¹⁴¹Sn in the f7/2–p3/2–p1/2–h9/2–f5/2 shell model with pairing and quadrupole forces

¹⁴¹Sn is modelled as nine neutrons outside an inert ¹³²Sn core, in the finite basis of the orbits 1f7/2, 2p3/2, 2p1/2, 0h9/2 and 1f5/2 at ε = 0, 0.9, 1.4, 1.6 and 2 MeV. They interact only through pairing of time-reversed states, with G = 0.15 MeV (so that a J = 0 pair in one orbit gains (j + ½)G), and the force −0.01 MeV·(r₁r₂/b²)² P₂(cos θ₁₂) between distinct nucleons, for oscillator orbitals of length b. Bound the ground-state energy E, the lowest of 982,293 levels.

Bounds are rounded outwards (lower ones down, upper ones up). Gaps come from the printed numbers, and each set of other percentages is rounded to sum to 100%, counting any unlisted rest.

Some diagonal elements of the interaction V, in MeV:
f7/2–f7/2, J = 0, 2, 4, 6: −0.70, −0.05, 0.03, 0.03
f7/2–p3/2, J = 2…5: −0.06, 0.03, 0.01, 0.06
f7/2–p1/2, J = 3, 4: 0, 0
p3/2–p3/2, J = 0, 2: −0.38, 0.05
p3/2–p1/2, J = 1, 2: 0.08, 0.02
p1/2–p1/2, J = 0: −0.15
Between J = 0 pairs in f7/2, p3/2, p1/2, h9/2, f5/2, V ≈ [−0.70, −0.56, −0.30, −0.68, −0.53; −0.56, −0.38, −0.33, −0.47, −0.39; −0.30, −0.33, −0.15, −0.34, −0.38; −0.68, −0.47, −0.34, −0.85, −0.66; −0.53, −0.39, −0.38, −0.66, −0.55].

Average over all determinants of (f7/2)⁸ (p3/2)¹. Pair counts times means of the unrounded V are 28·(−0.007) for f7/2–f7/2 and 8·0.023 for f7/2–p3/2. With Σε = 0.9, this centroid gives E ≤ 0.89.

H is the sum over 36 pairs of V + (ε₁ + ε₂)/8, whose lowest eigenvalues are at least −2.232 (J = 0), −0.110 (J = 2), −0.050 (J = 4) and 0.002 (J = 2). So E ≥ 36·(−2.232) ≥ −80.36. By Sasaki's bound one pair state holds at most (9 − 1)/2 = 4 pairs, so filling the multiplets gives E ≥ 4·(−2.232) + 20·(−0.110) + 12·(−0.050) ≥ −11.73.

Minimizing ⟨H⟩ over two-body density matrices that obey necessary conditions gives a lower bound. Coupled to good angular momentum, the matrix has 241 entries. D, Q and G require ⟨O†O⟩ ≥ 0 for O = aa, a†a† and a†a, and T1 and T2 require ⟨O†O + OO†⟩ ≥ 0 for a†a†a† and a†a†a, in blocks labelled by the rank of O. Where a row's optimum clearly violates a block not yet imposed, one is named.
conditions | blocks, largest size | E ≥ | gap | violated eigenvalue | time
D | 9, 11 | −80.35 | 7353% | G(1): −2.6 | 40 ms
DQ | 18, 11 | −80.35 | 7353% | G(1): −2.6 | 90 ms
DG | 19, 20 | −1.71 | 139% | Q(0): −0.013 | 0.2 s
DQG | 28, 20 | −1.71 | 139% | T2(3/2): −0.11 | 0.2 s
+T1 | 40, 65 | −1.69 | 137% | T2(3/2): −0.064 | 3 s
+T2 | 53, 204 | −1.39 | 109% | – | 55 s
From above, Hartree–Fock (0.3 s) gives 0.89 and diagonalization (982,293 states, 150 s) gives −0.20. So −1.39 ≤ E ≤ −0.20 MeV, with the lower bound from the +T2 row, whose own certificate isn't printed. Gaps to that upper bound are shares of 1.09 MeV, the trial state's gain below the centroid.

In the trial state, the DQG certificate's squares make up its gap of 1.51 MeV (G 81%, D 18%, Q 1%). Of its 10 G blocks, these matter most. Listed, from unrounded values, are the lowest eigenvalue at the DQ optimum, the MeV lost if the block is dropped, its squares' value in the trial state, and the main transitions in its leading square.
block | eigenvalue | loss | value | transitions
(3) | −2.57 | 0.81 | 0.34 | 16% f7/2→f7/2, 15% h9/2→f7/2, 14% f5/2→p1/2
(1) | −2.57 | 0.46 | 0.21 | 43% f7/2→f7/2, 35% h9/2→h9/2, 9% p3/2→p3/2
(5) | −2.57 | 0.45 | 0.07 | 35% f5/2→f5/2, 14% f7/2→f7/2, 13% h9/2→p1/2
(4) | −2.51 | 0.22 | 0.26 | 25% p1/2→f7/2, 18% p3/2→f7/2, 18% f5/2→p3/2
(2) | −2.51 | 0.16 | 0.29 | 41% p3/2→f7/2, 17% f5/2→f7/2, 11% p1/2→p3/2

The orbits' occupations (uncertified), and the number of pairs in the fullest J = 0 state, with I the total spin:
optimum | f7/2 | p3/2 | p1/2 | h9/2 | f5/2 | pairs | ⟨I²⟩
DQ | 2.94 | 1.40 | 0.62 | 2.49 | 1.56 | 36.00 | −890.3
DQG | 5.71 | 1.11 | 0.36 | 1.26 | 0.56 | 2.54 | 0.02
+T1 | 5.73 | 1.10 | 0.37 | 1.25 | 0.55 | 2.55 | 0.03
+T2 | 6.01 | 1.07 | 0.32 | 1.12 | 0.48 | 2.46 | 0.4
Hartree–Fock | 8.00 | 1.00 | 0.001 | <0.001 | <0.001 | 1.00 | 3.8
diagonalization | 6.38 | 1.37 | 0.20 | 0.74 | 0.31 | 1.90 | 3.8
The +T2 optimum is still no state, as an odd number of nucleons has ⟨I²⟩ ≥ 3/4.

With ⟨H⟩ ≤ −0.2 added, the last rung proves that the lowest state has, on average, 3.54 to 7.81 nucleons in f7/2, 0.00 to 2.93 in p3/2, 0.00 to 1.66 in p1/2, 0.00 to 3.16 in h9/2 and 0.00 to 1.97 in f5/2. So f7/2 holds at least 0.19 fewer than the 8 of simple filling.